The order of the low levels of H₅³⁺ (square pyramid, R = 2 bohr)

Two electrons move in the continuum around fixed nuclei: H(1) is the apex of a square pyramid with every edge R, and H(2), H(3), H(4) and H(5) go round its base, where R = 2. In atomic units Ĥ = h₁ + h₂ + 1/r₁₂, with h = −∇²/2 − 1/r_H(1) − 1/r_H(2) − 1/r_H(3) − 1/r_H(4) − 1/r_H(5). Energies omit the nuclear repulsion, 8·1/2 + 2·1/2.828 ≈ 4.707. The point group is C4v, with H(1) at (0, 0, 1.13) and H(2) at (1.41, 0, −0.28) and the others placed by symmetry. Levels are numbered 1¹A₁, 2¹A₁, … in each sector. How much of their order can be proved?

Bounds are rounded outwards (lower ones down, upper ones up). Gaps come from the printed numbers.

The states of h below −0.57 are counted by the eigenvalues above 1 of its Birman–Schwinger kernel. Expanding that in 1425 Sturmians, with a bound on the rest, shows that eigenvalue number 30 is at most 0.96, so there are only 29: 9×a₁ + 7×e + 3×b₁ + 3×b₂. Gaussian orbitals |i⟩ approximate those, and 2×a₁ + b₁ + e + b₂ more allow for correlation. Bounds on their residuals prove h ≥ Σ eᵢ|i⟩⟨i| − 0.57(1 − P), where P projects on all 35. These are the main ones used below, with their radius about the centre of charge, their mean inverse distance from each kind of centre (which shows where they sit) and their e:

orbital | √⟨r²⟩ | ⟨1/r_H(1)⟩ | ⟨1/r_H(2)⟩ | e
1a₁ | 1.40 | 0.82 | 0.67 | −2.8119
1e | 1.82 | 0.52 | 0.67 | −2.1204
2a₁ | 1.81 | 1.00 | 0.53 | −1.9694
1b₁ | 2.17 | 0.44 | 0.65 | −1.5646
3a₁ | 2.7 | 0.48 | 0.43 | −1.3823
1b₂ | 2.7 | 0.40 | 0.44 | −1.2501
4a₁ | 2.7 | 0.46 | 0.42 | −1.2466
2e | 2.7 | 0.48 | 0.41 | −1.2105

Without repulsion a configuration has its bare energy, the sum of its e. A state with an electron outside P is only known to lie above −2.8119 − 0.57 = −3.3819, a ceiling on every bound from these orbitals. Bazley's projection restores part of the repulsion: by Cauchy–Schwarz, 1/r₁₂ is at least the operator that is (Q r₁₂ Q)⁻¹ on a set Q of configurations and 0 elsewhere, so that replacement lowers every level. Here Q holds all 1225 products, and the true Ĥ in the same space gives upper bounds (49 s). Each gap is relative to the level's distance below the one-electron ion at −2.811.

level | leading configuration (uncertified) | its bare energy | lower | upper | gap
1¹A₁ | (1a₁)² 96% | −2.8119 − 2.8119 = −5.6238 | −5.013 | −4.987 | 1.2%
1³E | 1a₁ 1e 98% | −2.8119 − 2.1204 = −4.9323 | −4.497 | −4.486 | 0.66%
1¹E | 1a₁ 1e 94% | −2.8119 − 2.1204 = −4.9323 | −4.333 | −4.290 | 2.9%
1³A₁ | 1a₁ 2a₁ 98% | −2.8119 − 1.9694 = −4.7813 | −4.331 | −4.318 | 0.86%
2¹A₁ | 1a₁ 2a₁ 91% | −2.8119 − 1.9694 = −4.7813 | −4.191 | −4.149 | 3.1%
1¹B₁ | 1a₁ 1b₁ 69% | −2.8119 − 1.5646 = −4.3765 | −3.978 | −3.967 | 0.95%
1³B₁ | 1a₁ 1b₁ 98% | −2.8119 − 1.5646 = −4.3765 | −3.946 | −3.926 | 1.8%
2³A₁ | 1a₁ 3a₁ 94% | −2.8119 − 1.3823 = −4.1942 | −3.828 | −3.817 | 1.1%
1¹B₂ | (1e)² 74% | −2.1204 − 2.1204 = −4.2408 | −3.824 | −3.813 | 1.1%
1³A₂ | (1e)² 98% | −2.1204 − 2.1204 = −4.2408 | −3.804 | −3.788 | 1.6%
3¹A₁ | 1a₁ 3a₁ 68% | −2.8119 − 1.3823 = −4.1942 | −3.791 | −3.759 | 3.4%
4¹A₁ | 1a₁ 4a₁ 50% | −2.8119 − 1.2466 = −4.0585 | −3.731 | −3.718 | 1.4%
2¹E | 1a₁ 2e 53% | −2.8119 − 1.2105 = −4.0224 | −3.702 | −3.692 | 1.1%
3³A₁ | 1a₁ 4a₁ 93% | −2.8119 − 1.2466 = −4.0585 | −3.689 | −3.676 | 1.5%
1³B₂ | 1a₁ 1b₂ 96% | −2.8119 − 1.2501 = −4.0620 | −3.688 | −3.676 | 1.4%
2³E | 1e 2a₁ 78% | −2.1204 − 1.9694 = −4.0898 | −3.665 | −3.650 | 1.8%
2¹B₁ | (1e)² 61% | −2.1204 − 2.1204 = −4.2408 | −3.663 | −3.609 | 6.8%
3³E | 1a₁ 2e 75% | −2.8119 − 1.2105 = −4.0224 | −3.650 | −3.636 | 1.7%
5¹A₁ | (1e)² 50% | −2.1204 − 2.1204 = −4.2408 | −3.637 | −3.594 | 5.5%
2¹B₂ | 1a₁ 1b₂ 68% | −2.8119 − 1.2501 = −4.0620 | −3.631 | −3.599 | 4.1%

The same calculation puts every other level at −3.563 or above, so exactly 9·1 + 2·2 + 6·3 + 3·6 = 49 states lie lower, counting each level's spin and spatial degeneracy. The proved order is 1¹A₁ < 1³E < {1¹E, 1³A₁} < 2¹A₁ < 1¹B₁ < 1³B₁ < {2³A₁, 1¹B₂} < {1³A₂, 3¹A₁} < 4¹A₁ < 2¹E < {3³A₁, 1³B₂} < {2³E, 2¹B₁, 3³E, 5¹A₁, 2¹B₂}, with chains of overlapping enclosures in braces. Within braces, 2³E lies below 5¹A₁ and 2¹B₂; 3³E lies below 2¹B₂. Repulsion puts 2¹E below 5¹A₁, although 1a₁ 2e starts 0.2184 above (1e)².

Separate Temple–Lehmann bounds with correlated Gaussians, listed only where they beat Bazley's and at least halve the gap, narrow 1¹A₁ to [−4.9917944, −4.9917712], 1³E to [−4.487712, −4.487567] and 1³A₁ to [−4.320462, −4.320318].

Where one configuration makes up at least half of both a triplet and a singlet of the same symmetry, the best of these enclosures test Hund's rule. The means are those of the pure configuration in each spin:

configuration | levels | ⟨r₁₂⟩ | ⟨1/r₁₂⟩ | singlet − triplet | lower level
1a₁ 1e | 1³E, 1¹E | 2.45, 1.81 | 0.461, 0.712 | [0.154567, 0.197712] | triplet
1a₁ 2a₁ | 1³A₁, 2¹A₁ | 2.37, 1.84 | 0.479, 0.717 | [0.129318, 0.171462] | triplet
1a₁ 1b₁ | 1³B₁, 1¹B₁ | 2.45, 2.37 | 0.466, 0.562 | [−0.052, −0.021] | singlet
1a₁ 3a₁ | 2³A₁, 3¹A₁ | 2.88, 2.77 | 0.403, 0.509 | [0.026, 0.069] | triplet
1a₁ 4a₁ | 3³A₁, 4¹A₁ | 2.89, 2.84 | 0.403, 0.449 | [−0.055, −0.029] | singlet
1a₁ 1b₂ | 1³B₂, 2¹B₂ | 2.83, 2.78 | 0.410, 0.456 | [0.045, 0.089] | triplet
1a₁ 2e | 3³E, 2¹E | 2.84, 2.80 | 0.408, 0.451 | [−0.066, −0.042] | singlet